Borromean windows of AABB and its parts, in soft-core wells

Particles move in the three-dimensional continuum at zero total momentum, with H = Σkᵢpᵢ² + gΣxᵢⱼ v(rᵢⱼ), p = −i∇ and v(r) = exp(−(r/0.5)²) − exp(−r²). Here k = ħ²/2m is 1/3 for A and 1 for B, and x is 0 for AA, 1 for AB and 1.2 for BB. Like particles are bosons. For AAB, ABB and AABB, numbered as written, bound the critical g above which H has negative spectrum. Which can be bound while none of their parts is?

Bounds are rounded outwards (lower ones down, upper ones up), which can only narrow a proved window. The table's ratios come from the printed bounds, and are also rounded outwards.

Counting nodes at zero energy shows that p² + gv first binds at g₀ ∈ [3.3324, 3.3325]. So a pair binds at g₀(kᵢ + kⱼ)/x, which is in [4.443, 4.444] for AB and [5.554, 5.555] for BB.
If the kinetic energy T is at least Σaᵢⱼpᵢⱼ², with each pᵢⱼ conjugate to rᵢⱼ, then H ≥ 0 for g ≤ g₀ min(a/x). The naive shares (kᵢ + kⱼ)/(number of bodies − 1) drop each pair's overall motion, and Hall and Post's (kᵢ + kⱼ)(mᵢ + mⱼ)/Σm do not. Better still, take a simplex with squared edges Dᵢⱼ, put (Dⱼₗ − Dᵢₗ)/2Dᵢⱼ of each spectator's pₗ into pᵢⱼ, match T whenever pᵢ = −pⱼ and the rest vanish, and tune D until a is nearly proportional to x. Shares and their equations are exact rationals, used unrounded, and decimals of a/x are rounded down. In the other direction, a trial state has negative energy above g = ⟨T⟩/⟨−Σxv⟩.

AAB. For AB, the naive a/x = 2/3 gives 2.221, and Hall and Post's 16/21 gives 2.538. Edges D₁₂ = 23 and D₁₃ = 21 give p₁₂ = (p₁ − p₂)/2 and p₁₃ = (p₁ − p₃)/2 − (1/21)p₂. Matching needs
a₁₂ + 0.5998 a₁₃ ≈ 0.6667
(1/4) a₁₂ + 1.2046 a₁₃ ≈ 1.333
so T ≈ 0.003225 p₁₂² + 1.106 (p₁₃² + p₂₃²). Now a/x ≥ 1.106, and nothing binds up to 3.685. A Gaussian with ⟨r²⟩ ≈ (4.03, 3.67) has ⟨T⟩ ≤ 1.357 and ⟨Σxv⟩ ≤ −0.2557, so its energy is negative from g = 5.308.

ABB. For AB and BB, the naive a/x = (2/3, 5/6) gives 2.221, and Hall and Post's (16/15, 2/3) gives 2.221. Edges D₁₂ = 23 and D₂₃ = 31 give p₁₂ = (p₁ − p₂)/2 + (4/23)p₃ and p₂₃ = (p₂ − p₃)/2. Matching needs
1.1063 a₁₂ + (1/4) a₂₃ ≈ 1.333
0.9083 a₁₂ + a₂₃ ≈ 2
so T ≈ 0.9478 (p₁₂² + p₁₃²) + 1.139 p₂₃². Now a/x ≥ (0.9477, 0.9492), and nothing binds up to 3.158. A Gaussian with ⟨r²⟩ ≈ (3.39, 4.44) has ⟨T⟩ ≤ 1.836 and ⟨Σxv⟩ ≤ −0.4030, so its energy is negative from g = 4.556.

AABB. For AB and BB, the naive a/x = (4/9, 5/9) gives 1.481, and Hall and Post's (2/3, 5/12) gives only 1.388. Edges D₁₂ = 52, D₁₃ = 56 and D₃₄ = 67 give p₁₂ = (p₁ − p₂)/2, p₁₃ = (p₁ − p₃)/2 + (1/28)p₂ + (11/112)p₄ and p₃₄ = (p₃ − p₄)/2. Matching needs
a₁₂ + 0.8622 a₁₃ ≈ 0.6667
(1/4) a₁₂ + 1.4523 a₁₃ + (1/4) a₃₄ ≈ 1.333
1.4314 a₁₃ + a₃₄ ≈ 2
so T ≈ 0.01264 p₁₂² + 0.7585 (p₁₃² + p₁₄² + p₂₃² + p₂₄²) + 0.9142 p₃₄². Now a/x ≥ (0.7585, 0.7618), and nothing binds up to 2.527. A Gaussian with ⟨r²⟩ ≈ (3.35, 3.56, 4.19) has ⟨T⟩ ≤ 2.418 and ⟨Σxv⟩ ≤ −0.6622, so its energy is negative from g = 3.652.

Sums of correlated Gaussians (their number and time in brackets) give upper bounds. The last column is the critical g relative to the g at which one of the cluster's pairs first binds, so it is at most 1.
cluster | critical g ≥ | ≤, small basis | ≤, large basis | ratio
AAB | 3.685 | 4.205 (8, 0.2 s) | 4.182 (32, 1.5 s) | [0.829, 0.942]
ABB | 3.158 | 3.774 (8, 0.2 s) | 3.754 (32, 1.4 s) | [0.710, 0.845]
AABB | 2.527 | 3.176 (10, 0.4 s) | 3.168 (48, 12 s) | [0.568, 0.714]
AAB is bound with no bound part for 4.182 < g ≤ 4.443. ABB is bound with no bound part for 3.754 < g ≤ 4.443. AABB has negative spectrum before any pair does, but ABB is only excluded up to 3.158, so which of them binds first is undecided.